H in a slab of width 1.4 and in an electric field of 2: a lower bound from the local energy, built term by term

An electron moves at distance r from a nucleus of charge 1 fixed at the origin. An electric field of 2 is parallel to z. A hard wall confines it to −0.4 ≤ z ≤ 1. E is the ground-state energy. In atomic units
  H = −∇²/2 + V, with V = 2z − 1/r.
A large variational calculation gives E ≈ 2.14890 (computed). The task is to prove a lower bound without a basis set.

The configurations are |z| ≤ r with −0.4 ≤ z ≤ 1. The lowest state is unique and has no nodes, so it is a function of r and z. With Δ = ∇²,
  |∇r|² = 1, |∇z|² = 1, ∇r·∇z = z/r, Δr = 2/r, Δz = 0.

The local energy of φ = exp(−S) is
  W = Hφ/φ = V + ΔS/2 − |∇S|²/2.
For any state ψ of this form, integration by parts gives ⟨ψ|H − W|ψ⟩ = ∫|∇ψ − ψ∇φ/φ|²/2 ≥ 0, so E ≥ inf W (Barta's inequality). Here S must be finite inside the region. It may have cusps, but no kink across a surface, which would add a delta function to W. W is concave in the coefficients of S, so optimizing them is a convex problem with one constraint for each configuration, and only a few constraints are active. Adding a multiple of f to S changes W at the rate Δf/2 − ∇S·∇f. It can raise the best bound by at most its coefficient times the sum of these rates, weighted by the active constraints' Lagrange multipliers. Limits are for ε → 0⁺. Where W diverges, the constraint is that its leading coefficient is not negative, and the rates are those of that coefficient. The rates use the printed coefficients. Multipliers and optimized values are only computed. The multipliers add up to 1, apart from those where W diverges, and negligible ones are left out. “Proved” means that W ≥ the bound, with its denominators cleared, was verified rigorously for all configurations by Bernstein subdivision. Proved bounds are rounded down, and the gaps and their percentages come from the bounds and E as printed.

Start with S = αr + βz + γ ln(0.4 + z) + δ ln(1 − z), for which
  W = (α − 1)/r − α²/2 + 2z − δ/(2(1 − z)²) − γ/(2(0.4 + z)²) − (β − δ/(1 − z) + γ/(0.4 + z))²/2 − αz(β − δ/(1 − z) + γ/(0.4 + z))/r.
With δ = −0.7, γ = −0.7, β = 0.14 and α = 1.1, E ≥ 1.26 is proved, which leaves a gap of 0.89 to the computed E.
At the optimum, the active constraints are:
  (1) r = 0.61, z = 0.61 (along +z): multiplier 0.43
  (2) r = 1/ε + 0.15, z = 0.15 (far away, at 90° to +z): multiplier 0.31
  (3) r = 0.16, z = −0.16 (along −z): multiplier 0.26
Constraint (1) lies on r = z, where
  W = (α − 1)/z + 2z − δ/(2(1 − z)²) − γ/(2(0.4 + z)²) − (α + β − δ/(1 − z) + γ/(0.4 + z))²/2.

Each new term comes from a scan of simple ones, with constants sized from the variational wave function. Every candidate in turn is added, with all the coefficients roughly optimized, and one is picked by how much of the gap it closes, with a penalty for a long Δf. The other candidates shown are sampled afterwards, favouring those that gain, but leaving out any that beat it or nearly tie. Pairs of the candidates shown are tried too, though some may be skipped. A pair is kept only if it looks clearly better than those tried that include the term picked and have no tiny coefficient. The search also tries dropping a term that it added earlier, or changing any constant in it. These tries are reported only when they are adopted.

Round 1. About 50 candidates are tried for a term ηf, including these:
  f = z/(0.3 + r)², Δf = 6z/(0.3 + r)⁴ − 8z/(r(0.3 + r)³).
  f = z³/(0.3 + r), Δf = 6z/(0.3 + r) − 8z³/(r(0.3 + r)²) + 2z³/(0.3 + r)³.
  f = 1/(0.2 + r − z), Δf = −2/(r(0.2 + r − z)²) + 4/(0.2 + r − z)³ − 4z/(r(0.2 + r − z)³).
  f = r² − z², Δf = 4. It makes ε²W → −2η² at r = 1/ε, z = 0, so η = 0.
  f = z³/(1 + r)³, Δf = 6z/(1 + r)³ − 24z³/(r(1 + r)⁴) + 12z³/(1 + r)⁵.
  f = z/(1 + r)², Δf = 6z/(1 + r)⁴ − 8z/(r(1 + r)³).
  f = z²/r, Δf = 2/r − 4z²/r³.
With all the coefficients optimized again:
  f | rates at (1), (2), (3) | weighted sum | best η | bound
  z/(0.3 + r)² | −1.7, 0, 35 | 8.4 | 0.030 | 1.49
  z³/(0.3 + r) | −1.7, 0, −0.12 | −0.76 | −0.33 | 1.52
  1/(0.2 + r − z) | −41, 0, 30 | −9.8 | −0.0046 | 1.32
  z³/(1 + r)³ | −0.49, 0, −0.011 | −0.21 | −1.4 | 1.52
  z/(1 + r)² | −0.90, 0, 4.1 | 0.68 | 0.34 | 1.46
  z²/r | −4.0, 0, −9.5 | −4.2 | −0.16 | 1.69
Keep z²/r, so that S = αr + βz + γ ln(0.4 + z) + δ ln(1 − z) + ηz²/r.
With η = −0.16, δ = −0.8, γ = −0.978, β = 0.39 and α = 1.16, E ≥ 1.67 is proved, which leaves a gap of 0.48.
At the optimum, the active constraints are:
  (1) r = 1/ε + 0.18, z = 0.18 (far away, at 90° to +z): multiplier 0.77
  (2) r = 0.75, z = 0.75 (along +z): multiplier 0.17
  (3) r = 0.26, z = −0.26 (along −z): multiplier 0.06
  (4) r = ε, z = 0 (at the origin, at 90° to +z): εW → α + η − 1, multiplier 1.5
Constraint (1) lies on r = 1/ε + z, where
  W → −α²/2 + 2z − δ/(2(1 − z)²) − γ/(2(0.4 + z)²) − (β − δ/(1 − z) + γ/(0.4 + z))²/2.

Round 2. About 45 candidates are tried for a term ζf, including these:
  f = ln(0.1 + z²), Δf = 2/(0.1 + z²) − 4z²/(0.1 + z²)².
  f = z³/(3 + r)³, Δf = 6z/(3 + r)³ − 24z³/(r(3 + r)⁴) + 12z³/(3 + r)⁵.
  f = ln(0.3 + z²), Δf = 2/(0.3 + z²) − 4z²/(0.3 + z²)².
  f = ln(0.3 + r), Δf = 2/(r(0.3 + r)) − 1/(0.3 + r)².
  f = z⁴/(0.3 + r)², Δf = 12z²/(0.3 + r)² − 20z⁴/(r(0.3 + r)³) + 6z⁴/(0.3 + r)⁴.
With all the coefficients optimized again:
  f | rates at (1), (2), (3), (4) | weighted sum | best ζ | bound
  ln(0.1 + z²) | 4.7, −9.5, −20, 0 | 0.80 | no gain (meaning under about 1% of what is left to gain)
  z³/(3 + r)³ | 0, −0.084, 0.022, 0 | −0.013 | −7.4 | 1.75
  ln(0.3 + z²) | 2.8, −6.9, −8.1, 0 | 0.50 | 0.13 | 1.73
  ln(0.3 + r) | 0, −2.7, −7.2, 3.3 | 4.1 | 0.043 | 1.76
  z⁴/(0.3 + r)² | 0, −3.5, −0.77, 0 | −0.64 | −0.25 | 1.81
Keep z⁴/(0.3 + r)², so that S = αr + βz + γ ln(0.4 + z) + δ ln(1 − z) + ηz²/r + ζz⁴/(0.3 + r)².
With ζ = −0.25, η = −0.16, δ = −0.99, γ = −0.96, β = 0.165 and α = 1.16, E ≥ 1.8 is proved, which leaves a gap of 0.35.
At the optimum, the active constraints are:
  (1) r = 0.85, z = 0.34 (at 66° to +z): multiplier 0.62
  (2) r = 1/ε + 0.17, z = 0.17 (far away, at 90° to +z): multiplier 0.28
  (3) r = 0.25, z = −0.25 (along −z): multiplier 0.08
  (4) r = 0.9, z = 0.9 (along +z): multiplier 0.02
  (5) r = ε, z = 0 (at the origin, at 90° to +z): εW → α + η − 1, multiplier 0.7
Constraint (3) lies on r = −z, where
  W = −(α − η − 1)/z + 2z − δ/(2(1 − z)²) − γ/(2(0.4 + z)²) + 600ζz²/(3 − 10z)² + 10000ζz³/(3 − 10z)³ + 30000ζz⁴/(3 − 10z)⁴ − (α − β + η + δ/(1 − z) − γ/(0.4 + z) − 400ζz³/(3 − 10z)² − 2000ζz⁴/(3 − 10z)³)²/2.

Round 3. About 45 candidates are tried for a term κf, including these:
  f = z³, Δf = 6z.
  f = z/(0.3 + r), Δf = 2z/(0.3 + r)³ − 4z/(r(0.3 + r)²).
  f = r² − z². It makes ε²W → −2κ² at r = 1/ε, z = 0, so κ = 0.
  f = ln(0.3 + r).
  f = z³/(0.3 + r)³, Δf = 6z/(0.3 + r)³ − 24z³/(r(0.3 + r)⁴) + 12z³/(0.3 + r)⁵.
The rates are left out, because not all their weighted sums are reliable.
With all the coefficients optimized again:
  f | best κ | bound
  z³ | 0.27 | 1.89
  z/(0.3 + r) | 0.067 | 1.83
  ln(0.3 + r) | 0.015 | 1.82
  z³/(0.3 + r)³ | 0.11 | 1.86
Keep z³, so that S = αr + βz + γ ln(0.4 + z) + δ ln(1 − z) + ηz²/r + ζz⁴/(0.3 + r)² + κz³.
With κ = 0.3, ζ = −0.6, η = −0.2, δ = −0.93, γ = −0.996, β = 0.24 and α = 1.2, E ≥ 1.87 is proved, which leaves a gap of 0.28.
At the optimum, the active constraints are:
  (1) r = 1/ε + 0.1, z = 0.1 (far away, at 90° to +z): multiplier 0.4396
  (2) r = 0.8, z = 0.4 (at 60° to +z): multiplier 0.44
  (3) r = 0.25, z = −0.25 (along −z): multiplier 0.07
  (4) r = 1.36, z = 0.83 (at 52° to +z): multiplier 0.05
  (5) r = 1, z = 0.9 (at 26° to +z): multiplier 0.0004
  (6) r = ε, z = 0 (at the origin, at 90° to +z): εW → α + η − 1, multiplier 0.99

Round 4. About 45 candidates are tried for a term νf, including these:
  f = 1/(0.5 + r + z), Δf = −2/(r(0.5 + r + z)²) + 4/(0.5 + r + z)³ + 4z/(r(0.5 + r + z)³).
  f = r² − z². It makes ε²W → −2ν² at r = 1/ε, z = 0, so ν = 0.
  f = z³/(0.3 + r)³.
  f = z/(0.5 + r²), Δf = 8r²z/(0.5 + r²)³ − 10z/(0.5 + r²)².
  f = rz, Δf = 4z/r. It makes ε²W → −ν²/2 at r = 1/ε, z = 0, so ν = 0.
With all the coefficients optimized again:
  f | rates at (1), (2), (3), (4), (5), (6) | weighted sum | best ν | bound
  1/(0.5 + r + z) | 0, 1.0, −16, 1.4, 3.3, −4 | −4.6 | −0.061 | 1.924
  z³/(0.3 + r)³ | 0, 0.31, 5.8, −1.4, −4.4, 0 | 0.47 | 0.013 | 1.891
  z/(0.5 + r²) | 0, −1.0, 13, −0.91, −0.16, 0 | 0.42 | 0.040 | 1.895
Keep 1/(0.5 + r + z), so that S = αr + βz + γ ln(0.4 + z) + δ ln(1 − z) + ηz²/r + ζz⁴/(0.3 + r)² + κz³ + ν/(0.5 + r + z).
With ν = −0.06, κ = 0.3, ζ = −0.5, η = −0.15, δ = −0.916, γ = −1, β = 0.19 and α = 1.11, E ≥ 1.91 is proved, which leaves a gap of 0.24.
At the optimum, the active constraints are:
  (1) r = 0.64, z = 0.32 (at 60° to +z): multiplier 0.62
  (2) r = 0.33, z = −0.09 (at 106° to +z): multiplier 0.18
  (3) r = 1/ε + 0.08, z = 0.08 (far away, at 90° to +z): multiplier 0.13
  (4) r = 0.85, z = 0.85 (along +z): multiplier 0.03
  (5) r = 0.27, z = −0.27 (along −z): multiplier 0.02
  (6) r = 0.98, z = 0.81 (at 34° to +z): multiplier 0.02
  (7) r = 0.4, z = ε − 0.4 (at the wall, along −z): ε²W → −γ²/2 − γ/2, multiplier 1

Round 5. About 45 candidates are tried for a term τf, including these:
  f = z⁴/(1 + r)², Δf = 12z²/(1 + r)² − 20z⁴/(r(1 + r)³) + 6z⁴/(1 + r)⁴.
  f = z/(0.5 + r²).
  f = ln(0.2 + r − z), Δf = 10/(r(1 + 5r − 5z)²).
  f = 1/(0.2 + r − z).
  f = z/(3 + r), Δf = 2z/(3 + r)³ − 4z/(r(3 + r)²).
  f = z/(0.3 + r).
  f = r²/(0.3 + r), Δf = 6/(0.3 + r) − 6r/(0.3 + r)² + 2r²/(0.3 + r)³.
With all the coefficients optimized again:
  f | best τ | bound
  z⁴/(1 + r)² | −0.82 | 1.932
  z/(0.5 + r²) | no gain
  ln(0.2 + r − z) | −0.027 | 1.941
  1/(0.2 + r − z) | 0.0087 | 1.953
  z/(3 + r) | no gain
  z/(0.3 + r) | 0.050 | 1.931
  r²/(0.3 + r) | 0.30 | 1.947
Some of their pairs, including the one that looked best, as τf + ξg:
  f | g | best τ, ξ | bound
  z⁴/(1 + r)² | 1/(0.2 + r − z) | −0.85, 0.0077 | 1.962
  ln(0.2 + r − z) | z/(3 + r) | −0.066, −1.5 | 1.987
  z⁴/(1 + r)² | z/(0.3 + r) | −1.2, 0.062 | 1.950
  z/(3 + r) | z/(0.3 + r) | −1.4, 0.17 | 1.948
Keep ln(0.2 + r − z) and z/(3 + r), so that S = αr + βz + γ ln(0.4 + z) + δ ln(1 − z) + ηz²/r + ζz⁴/(0.3 + r)² + κz³ + ν/(0.5 + r + z) + τ ln(0.2 + r − z) + ξz/(3 + r).
With ξ = −1.6, τ = −0.066, ν = −0.085, κ = 0.2, ζ = −0.5, η = −0.13, δ = −0.957, γ = −1, β = 0.478 and α = 1.12, E ≥ 1.981 is proved, which leaves a gap of 0.17.

In all, S = 1.12r + 0.478z − ln(0.4 + z) − 0.957 ln(1 − z) − 0.13z²/r − 0.5z⁴/(0.3 + r)² + 0.2z³ − 0.085/(0.5 + r + z) − 0.066 ln(0.2 + r − z) − 1.6z/(3 + r)
gives E ≥ 1.981. The gap is 19% of the first one. Optimized, all the terms give 1.987, and leaving out one that was added earlier would give:
  without z²/r: 1.84
  without z⁴/(0.3 + r)²: 1.83
  without z³: 1.92
  without 1/(0.5 + r + z): 1.89
  without ln(0.2 + r − z): 1.92